Rydberg blockade on a 6×6 array, at detuning Δ = 0

36 atoms sit on a square grid of spacing 1:
  1  2  3  4  5  6
  7  8  9 10 11 12
 13 14 15 16 17 18
 19 20 21 22 23 24
 25 26 27 28 29 30
 31 32 33 34 35 36
A radius of 1.2 blockades 60 pairs. No such pair may be doubly excited. In units of half the Rabi frequency, H = −Σ σˣᵢ − Δk on the allowed configurations, where k counts excited atoms and Δ = 0. Bound the lowest energy E₀.

Bounds, including those on Hψ/ψ, ⟨k⟩ and the cliques' levels, are rounded outwards (lower ones down, upper ones up). Widths come from the printed bounds.

Keeping the blockade only inside the cliques {1,7}, {2,8}, {3,4}, {5,6}, {9,10}, {11,12}, {13,19}, {14,20}, {15,16}, {17,23}, {18,24}, {21,27}, {22,28}, {25,31}, {26,32}, {29,35}, {30,36}, {33,34} enlarges the space, which can only lower the energy. Each clique is then a superatom whose drive grows as √size, with lowest level −√2 > −1.415, so E₀ ≥ −18×1.415 = −25.47. Keeping it inside the larger parts {1…18} and {19…36}, with 2999 and 2999 states, certified diagonalization gives E₀ ≥ −10.020 − 10.020 = −20.04.

Off-diagonal elements are ≤ 0, so E₀ ≥ min Hψ/ψ for any ψ > 0 (Barta). The N(k) configurations with k excitations leave at most F(k) atoms free to be excited. Take ψ = 0.71ᵏ. Then Hψ/ψ (last column) is lowest for an excited set that leaves the most free:
k | N | F | −k/0.71 − 0.71F ≥
0 | 1 | 36 | −25.56
1 | 36 | 33 | −24.84
2 | 570 | 30 | −24.12
3 | 5248 | 28 | −24.11
4 | 31,320 | 26 | −24.1
5 | 127,960 | 23 | −23.38
6 | 368,868 | 21 | −23.37
7 | 763,144 | 19 | −23.35
8 | 1,143,638 | 17 | −23.34
9 | 1,247,116 | 15 | −23.33
10 | 991,750 | 13 | −23.32
11 | 576,052 | 11 | −23.31
12 | 245,030 | 10 | −24.01
13 | 76,716 | 8 | −23.99
14 | 17,834 | 6 | −23.98
15 | 3120 | 4 | −23.97
16 | 416 | 3 | −24.67
17 | 40 | 1 | −24.66
18 | 2 | 0 | −25.36
So this ψ gives E₀ ≥ −25.56. From above, ψ = 0.6ᵏ weights the rows by N×0.36ᵏ, mostly k = 2 (2.1%), k = 3 (6.9%), k = 4 (14.9%), k = 5 (21.9%), k = 6 (22.8%), k = 7 (17.0%), k = 8 (9.1%), k = 9 (3.6%) and k = 10 (1.0%). The unrounded weights give ⟨k⟩ ≥ 5.684, so E₀ ≤ −(2/0.6)⟨k⟩ ≤ −18.94.

Now let ψ be any function of k. Barta gives E₀ ≥ −23.41 if every ratio r(k) = ψ(k+1)/ψ(k) has F(k)r(k) ≤ 23.41 − k/r(k−1). Rounding each down:
  r(0) = 23.41/36 → 0.65
  r(1) = (23.41 − 1/0.65)/33 → 0.662
  r(2) = (23.41 − 2/0.662)/30 → 0.679
  r(3) = (23.41 − 3/0.679)/28 → 0.678
  then 0.673, 0.694, 0.703, 0.708, 0.712, 0.717, 0.727, 0.752, 0.745, 0.745, 0.769, 0.976, 2.338, 16.138
and finally 23.41 − 18/16.138 ≈ 22 ≥ 0. This is a tridiagonal eigenproblem with squared off-diagonals (k+1)F(k) = 36, 66, 90, 112, 130, 138, 147, 152, 153, 150, 143, 132, 130, 112, 90, 64, 51, 18. Rayleigh's upper bound replaces F(k) by its mean (k+1)N(k+1)/N(k), giving 36, 63.3, 82.9, 95.5, 102, 104, 101, 95.9, 88.3, 79.5, 70.3, 61.3, 52.9, 45.6, 39.4, 34.1, 27.8, 16.2.

Barta's and Rayleigh's bounds, each optimized separately, with parameters counted after symmetry and widths relative to the 18.97 that driving provably gains:
  ψ(k), from the two tridiagonal eigenvalues (18 parameters): [−23.41, −18.97], 23%
The larger parts do better from below, and narrow that to [−20.04, −18.97], 5.6%.

Elsewhere ψ(k) gives [−7.81, −7.41] at Δ = −4, [−46.52, −41.82] at Δ = 2 and [−360.92, −360.80] at Δ = 20. For large Δ the ends approach −18Δ − 18/Δ and −18Δ − 16.2/Δ.